Barta bounds for the 1sσ level of ON¹⁴⁺ at R = 0.4

An electron in ℝ³ has H = −½Δ − 8/r_A − 7/r_B in atomic units, with A and B fixed 0.4 apart. With ξ = (r_A+r_B)/0.4 and η = (r_B−r_A)/0.4, 1sσ is f(ξ)g(η), where f has no node and g has no node. We enclose its energy E without any integral.

Bounds are rounded outwards (lower ones down, upper ones up). Gaps come from the printed bounds.

The atomic ψ = exp(−8r_A) has Hψ/ψ = −32 − 7/r_B, which has no floor. With both cusps, exp(−8r_A − 7r_B) has Hψ/ψ = −113/2 − 56cos θ, where AB subtends θ at the electron, so −225/2 ≤ E ≤ −1/2.

For E = −(25/2)p², 2r_Ar_B(H−E) acts on fg as the sum of
X = −(ξ²−1)∂² − 2ξ∂ + p²(ξ²−1) − 6ξ and Y = −(1−η²)∂² + 2η∂ + p²(1−η²) − 0.4η.
X's lowest eigenvalue α and Y's lowest β grow with p and cancel at 1sσ, so α + β ≥ 0 at some p proves E ≥ −(25/2)p². By Barta's inequality they lie within the ranges of Xf/f and Yg/g for positive trial functions.

From below, take p = 2.06, t = (ξ−1)/(ξ+1) in [0,1), and f = (ξ+1)^(0.46) e^(−2.06ξ)h(t). Then Xf/f has the term (4.12×1.46 − 6)ξ ≥ 0.0152, and the rest is −2.355 − 0.212t − [t(1−t)²h″ + (1 − 9.32t + 0.08t²)h′]/h. Put h = exp(∫v dt) with v = 0.02. That makes the rest
−2.375 − 0.026t − 0.0008t² − 0.0004t³,
which runs from −2.375 at t = 0 to −2.402 at 1. Adding the ξ term's 0.0152, α ≥ −2.39.
Put g = exp(∫v dη) with v = 0.4 + 1.48η − 0.24η² − 0.24η³. Then Yg/g = 4.244 − 0.4η − 4.244η² − (1−η²)(1.64 + 0.704η + 1.278η² − 0.902η³ − 0.653η⁴ + 0.115η⁵ + 0.058η⁶) + 2η(0.4 + 1.48η − 0.24η² − 0.24η³)
= 2.604 − 0.304η − 0.922η² + 1.126η³ + 1.451η⁴ − 1.018η⁵ − 0.710η⁶ + 0.115η⁷ + 0.058η⁸,
whose turning and end values are 2.560 at η = −1, 2.402 at −0.75, 2.626 at −0.14, 2.409 at 0.54, 2.462 at 0.86 and 2.400 at 1. So β ≥ 2.40, α + β ≥ 0.01, and E ≥ −(25/2)(2.06)² ≥ −53.1. Here and below, coefficients are shown rounded, but each step and value uses the exact ones.

From above, take p = 2.01, and f = (ξ+1)^(0.49) e^(−2.01ξ)h(t). Then Xf/f has the term (4.02×1.49 − 6)ξ ≤ −0.0102, and the rest is −2.460 − 0.240t − [t(1−t)²h″ + (1 − 9.06t + 0.02t²)h′]/h. Put h = exp(∫v dt) with v = 0.03. That makes the rest
−2.490 + 0.031t + 0.001t² − 0.0009t³,
which runs from −2.490 at t = 0 to −2.459 at 1. Adding the ξ term's −0.0102, α ≤ −2.46.
Put g = exp(∫v dη) with v = 0.39 + 1.51η − 0.23η² − 0.34η³. Then Yg/g = 4.040 − 0.4η − 4.040η² − (1−η²)(1.662 + 0.718η + 1.081η² − 0.960η³ − 0.974η⁴ + 0.156η⁵ + 0.116η⁶) + 2η(0.39 + 1.51η − 0.23η² − 0.34η³)
= 2.378 − 0.338η − 0.439η² + 1.218η³ + 1.375η⁴ − 1.116η⁵ − 1.090η⁶ + 0.156η⁷ + 0.116η⁸,
whose turning and end values are 2.420 at η = −1, 2.365 at −0.69, 2.422 at −0.24, 2.270 at 0.38, 2.417 at 0.83 and 2.260 at 1. So β ≤ 2.43, α + β ≤ −0.03, and E ≤ −(25/2)(2.01)² ≤ −50.5.

At p = 2.06, α's floor −2.39 becomes −2.56 without the coefficient 0.02. At p = 2.06, β's floor 2.40 becomes 1.60 without the coefficient 0.4, −0.56 without the coefficient 1.48, 2.08 without the coefficient −0.24 and 2.23 without the coefficient −0.24. Without (ξ+1)^(0.46), Xf/f would fall like −1.88ξ and give no bound.

Tuning p and the polynomials in the two exponents, of the listed degrees in t and η, gives these bounds on E. It starts from a fit to the finite-difference results below. The slack is how far the floors lie under α and β at the true p.
degrees | lower | upper | gap/(−E) | slack under α, β | time
0, 0 | −127 | −39 | 169% | 0.2, 3 | 2 ms
0, 1 | −113 | −47 | 127% | 0.2, 2 | 30 ms
1, 2 | −54.9 | −48.7 | 12% | 8×10⁻⁵, 0.3 | 70 ms
1, 3 | −53.6 | −51.1 | 4.8% | 8×10⁻⁵, 0.1 | 90 ms
2, 4 | −52.6 | −51.2 | 2.7% | 4×10⁻⁶, 0.06 | 0.1 s
3, 6 | −52.03 | −51.82 | 0.40% | <10⁻⁶, 0.01 | 90 ms
4, 8 | −51.940 | −51.910 | 0.058% | <10⁻⁶, 0.001 | 0.1 s

Finite differences, uncertified, give E ≈ −51.9251 and α = −β ≈ −2.420. At degree 4, the best Yg/g touches its floor at −0.76 (weight 0.24), 0.54 (weight 0.54) and 1.00 (weight 0.22), the weights being the Lagrange multipliers of the search for the highest floor. As a distribution these have ⟨η⟩ = 0.33 and ⟨η²⟩ = 0.52, against the true 0.32 and 0.49.